Bosons with pair hopping on the triangular tube at filling 1

Each site of the infinite triangular tube (three legs, joined by a triangle of rungs at every step) holds any number of bosons, n = b†b. A site has 2 leg bonds and 2 rung bonds.
H = −Σ_leg K_ij − ½ Σ_rung K_ij + Σ u_i, with K_ij = b_i†b_j + (3/2)b_i†²b_j² + h.c. and u = 15n(n − 1).
Bound e, the lowest energy per site at mean density ⟨n⟩ = 1.

Bounds and percentage ranges are rounded outwards (lower ends down, upper ends up). Gaps and other percentages come from the printed numbers.

Anderson's bound writes H as a sum of overlapping cluster Hamiltonians h, each at least its lowest level. A chemical potential handles the density: replacing u by v = u − 1.5n shifts e by −1.5. Each h conserves N = Σ n, so small N can be diagonalized (levels at or near the minimum are rounded down, to certified floors). For the tail of large N, h is bounded by a sum of one-site floors, since K_ij ≤ κ_i + κ_j with κ = −½n + (3/2)n².
A leg bond has h = −K₁₂ + (1/3)(v₁ + v₂). On |1, 1⟩, |2, 0⟩ (symmetrized) it is [−1, −2; −2, 6]. For N = 0…2 the lowest levels are 0, −1.5, −1.5312. For whole n the floor is 3.5n² − 5n ≥ 5n − 6.5 on each end, so h ≥ 5N − 13, which is at least 2 from N = 3 on.
A rung bond has 1/2 times the h of a leg bond.
So e ≥ 1.5 − 1.5312 − 0.7656 ≥ −0.797.

For the star of bonds around a site, let h be 0.78u − 10.28n at the centre, plus the mean of 0.16u − 1.02n − K over its 2 leg neighbours, plus the mean of 0.06u − 0.01n − 0.5K over its 2 rung neighbours. For N = 0…8 the lowest levels are 0, −10.343, −10.994, −11.511, −11.564, −11.5653, −10.84, −10.004, −8.838, and none is below −7.503 from there to N = 18. For whole n the floor is 9.45n² − 21.23n ≥ 0.7n − 12.48 on the centre, 0.45n² − 1.46n ≥ 0.7n − 2.52 on each of 2 tips and 0.075n² − 0.33n ≥ 0.7n − 3.535 on each of 2 tips, so h ≥ 0.7N − 24.59, which is at least −11.29 from N = 19 on. The stars add up to H with u replaced by u − 11.31n, so e ≥ 11.31 − 11.5653 ≥ −0.256.

Trial states bound e from above. The best Gutzwiller product of one-site states that was found has n = 1. On-site energy 0 and hopping 0 give e ≤ 0.000. Products of clusters of 2 sites, holding 1/2 of the leg bonds, give −0.073. A pair gas starts from n = 1 everywhere, with energy 0. Exciting a bond to (|2, 0⟩ + |0, 2⟩)/√2 costs Δ = 30, with matrix element τ = 2 and 1 on leg and rung bonds. Let ψ be the square root of a distribution that excites disjoint bonds with weight y² each, y = 0.066 and 0.033. As ψ ≥ 0 and no off-diagonal element of H is positive, other hops can be dropped, and a bond that is excited with probability w adds at most w(Δ − 2τ/y). The monomer–dimer recursion gives w ≥ 0.004281 and 0.001066. With 1 and 1 bonds per site that adds at most −0.163, so e ≤ −0.163. Matrix-product states of bond dimension 2, 4, 8 and 12 give −0.045, −0.114, −0.185 and −0.187.

In the table, a cluster's bonds first have equal weights within a class, each with its share of its ends. Then each u, n and bond gets its own weight. The chemical potential is optimized for every entry. Sectors up to the listed N (lower for a row's smaller clusters) are certified one by one, on symmetric states, which hold the lowest level by Perron–Frobenius. A double star is a bond and every bond that touches it. A star's rim is the bonds among its tips. 'With all neighbours' adds every adjacent site, and all bonds among them. An asterisk means that the tail's floor is reached, so a higher N could do better. Gaps from the reweighted bounds to −0.187 are relative to T = 0.402, the size of the hopping energy in the matrix-product state.
clusters | sites | N ≤ | states in the largest sector | e ≥ (equal) | e ≥ (reweighted) | gap | seconds
bonds | 2, 2 | 24 | 13 | −0.797 | −0.797 | 152% | 0.1
triangles + leg bonds | 3, 2 | 6 | 7 | −0.682 | −0.677 | 122% | 0.05
4-rings | 4 | 8 | 45 | −0.426 | −0.426 | 59% | 0.03
stars | 5 | 19 | 2640 | −0.324 | −0.255* | 17% | 2
stars with their rims | 5 | 19 | 2640 | −0.355 | −0.255* | 17% | 2
sections 2 sites long | 6 | 11 | 392 | −0.377 | −0.377 | 47% | 0.1
double stars | 8, 7 | 17 | 58773 | −0.298 | −0.230* | 11% | 43
bonds with all neighbours | 8, 7 | 17 | 88605 | −0.291 | −0.222* | 8.7% | 70
triangles with all neighbours | 9 | 16 | 62634 | −0.266 | −0.222* | 8.7% | 37

For the bonds with all neighbours, leaving the weights of n, of u or of the bonds unoptimized gives −0.266, −0.286 or −0.273. With all weights free, also making equivalent sites agree on every P(n) up to n = 4 gives −0.217. Thus −0.217 ≤ e ≤ −0.187, and the Gutzwiller bound is too high by 46% to 54% of T.

With the hopping scaled by s, using reweighted stars (the Gutzwiller bound stays at 0):
s | e ≥
1/4 | −0.012
1/2 | −0.050
3/4 | −0.126 (limited by the tail)
5/4 | −0.472 (limited by the tail)
As e is concave in s, the true hopping energy at s = 1 is at least (−0.472 + 0.187)/0.25 = −1.14 and at most (−0.187 + 0.05)/0.5 = −0.274.